Bounds on the pair-binding energy of a 12-site piece of the triangular lattice in the attractive Hubbard model

The sites, with one orbital each, lie on a triangular grid:

   1
 2   3   4   5   6
   7       8       9
        10  11  12

The 16 nearest-neighbour bonds are 1–2–3–4–5–6, 10–11–12, 1–3, 2–7, 3–7, 4–8, 5–8, 6–9, 8–10, 8–11 and 9–12. The Hamiltonian is H = −t Σ hᵢⱼ + U Σ nᵢ↑nᵢ↓, where hᵢⱼ = Σσ (c†ᵢσ cⱼσ + h.c.) hops along a bond. Here t = 1 and U = −8, so energies are in units of t.

E(N) is the lowest energy of this finite lattice model with N electrons and any spin. We bound Δ = E(12) + E(10) − 2E(11).

Bounds are rounded outwards (lower ones down, upper ones up). Differences and percentages come from the printed numbers.

The one-electron levels are −2.9209, −2.5068, −1.4142 (twice), −0.1182, 0, 0.5912, 1, 1.4142 (twice), 1.9547 and 2, so 11 free electrons leave an open shell, with one in the orbital at 0. Site by site, the frontier orbital is (0.71, 0, 0, 0, 0, 0, −0.71, 0, 0, 0, 0, 0) at 0.

energy | N = 10 | N = 11 | N = 12 | second difference
free electrons | −16.7486 | −16.7486 | −16.7486 | 0.0000
least interaction energy | −40 | −40 | −48 | −8
best determinant found (upper bounds) | −43.250 | −45.083 | −51.455 | −4.539
Lanczos vector (upper bounds) | −44.912 | −46.811 | −52.923 | −4.213

The Lanczos vectors have spins 0, 1/2 and 0. To prove Δ < 0, a lower bound on E(11) must exceed the mean of its neighbours' upper bounds, −48.9175. For each N we minimize ⟨H⟩ over moments for which ⟨A†B⟩ is a positive semidefinite matrix and ⟨A†(Σnᵢ − N)⟩ = 0, averaging over the symmetry (1↔7), and verify the dual solution in interval arithmetic. For N = 11 every multiplet has a member with total Sᶻ = ½, so that is fixed too. Rung 0 draws A and B from 1, cᵢσ, nᵢ, nᵢ↑nᵢ↓, cᵢ↑cᵢ↓ and the spins Sᵢ, and each later rung adds a family, all together with adjoints, spin-rotated images and i ↔ j.

rung | added | most moments | seconds | E(10) ≥ | E(11) ≥ | E(12) ≥ | Δ ≥ | Δ ≤
0 | – | 758 | 0.5 | −56.749 | −56.749 | −64.749 | −27.876 | 15.663
1 | nᵢ↓cᵢ↑ on the 12 sites | 1092 | 0.8 | −46.275 | −48.910 | −54.469 | −7.122 | −0.015
2 | c†ⱼ↓cᵢ↑cᵢ↓ on the 16 bonds | 2766 | 11 | −46.065 | −48.401 | −54.080 | −6.523 | −1.033

Rung 1 is the first to prove Δ < 0, so no chemical potential makes N = 11 the ground state. Moving one electron between two separate copies that hold 11 each lowers their total energy by 1.033 to 6.523. The last brackets on the three energies are 1.153, 1.590 and 1.157 wide, which makes that on Δ 5.490 wide, or 130% of the trial states' |Δ|.

Rung 2 gives these bounds when it is told less about the sector. With only the mean number fixed, it admits an equal mixture of 10 and 12 electrons, so no list of operators could prove Δ < 0.

rung 2 with | E(10) ≥ | E(11) ≥ | E(12) ≥ | Δ ≥ | Δ ≤
no condition on Sᶻ | −46.065 | −50.158 | −54.080 | −6.523 | 2.481
only ⟨Σnᵢ⟩ = N | −46.069 | −50.165 | −54.083 | −6.530 | 2.495

These are some of the last rung's uncertified moments, with the symmetry-averaged trial states' in brackets.

moment | N = 10 | N = 11 | N = 12
⟨n₁⟩ | 0.667 (0.509) | 0.958 (1.290) | 1.128 (1.412)
⟨n₂⟩ | 0.773 (0.750) | 0.724 (0.594) | 0.795 (0.606)
⟨n₃⟩ | 0.866 (0.746) | 0.809 (0.769) | 0.840 (0.609)
⟨n₄⟩ | 0.863 (1.075) | 0.946 (0.863) | 1.041 (1.217)
⟨n₅⟩ | 0.874 (0.753) | 0.888 (0.666) | 0.941 (0.697)
⟨n₆⟩ | 0.941 (1.252) | 1.093 (1.346) | 1.147 (1.446)
⟨n₈⟩ | 0.859 (0.702) | 0.817 (0.760) | 0.901 (0.688)
Σ⟨nᵢ↑nᵢ↓⟩ | 4.404 (4.431) | 4.573 (4.536) | 5.431 (5.447)

Around other electron numbers, rung 2 gives:

N | E(N) ≥ | E(N) ≤ | Δ ≥ | trial Δ | Δ ≤
7 | −31.832 | −30.471 | – | – | –
8 | −37.590 | −36.808 | 1.495 | 4.337 | 5.901
9 | −40.289 | −38.808 | −6.039 | −4.104 | −1.142
10 | −46.065 | −44.912 | 1.134 | 4.205 | 6.511
11 | −48.401 | −46.811 | −6.523 | −4.213 | −1.033
12 | −54.080 | −52.923 | 1.241 | 4.481 | 6.795
13 | −56.204 | −54.554 | −6.568 | −4.361 | −1.061
14 | −61.596 | −60.546 | 1.182 | 4.556 | 6.656
15 | −63.706 | −61.982 | – | – | –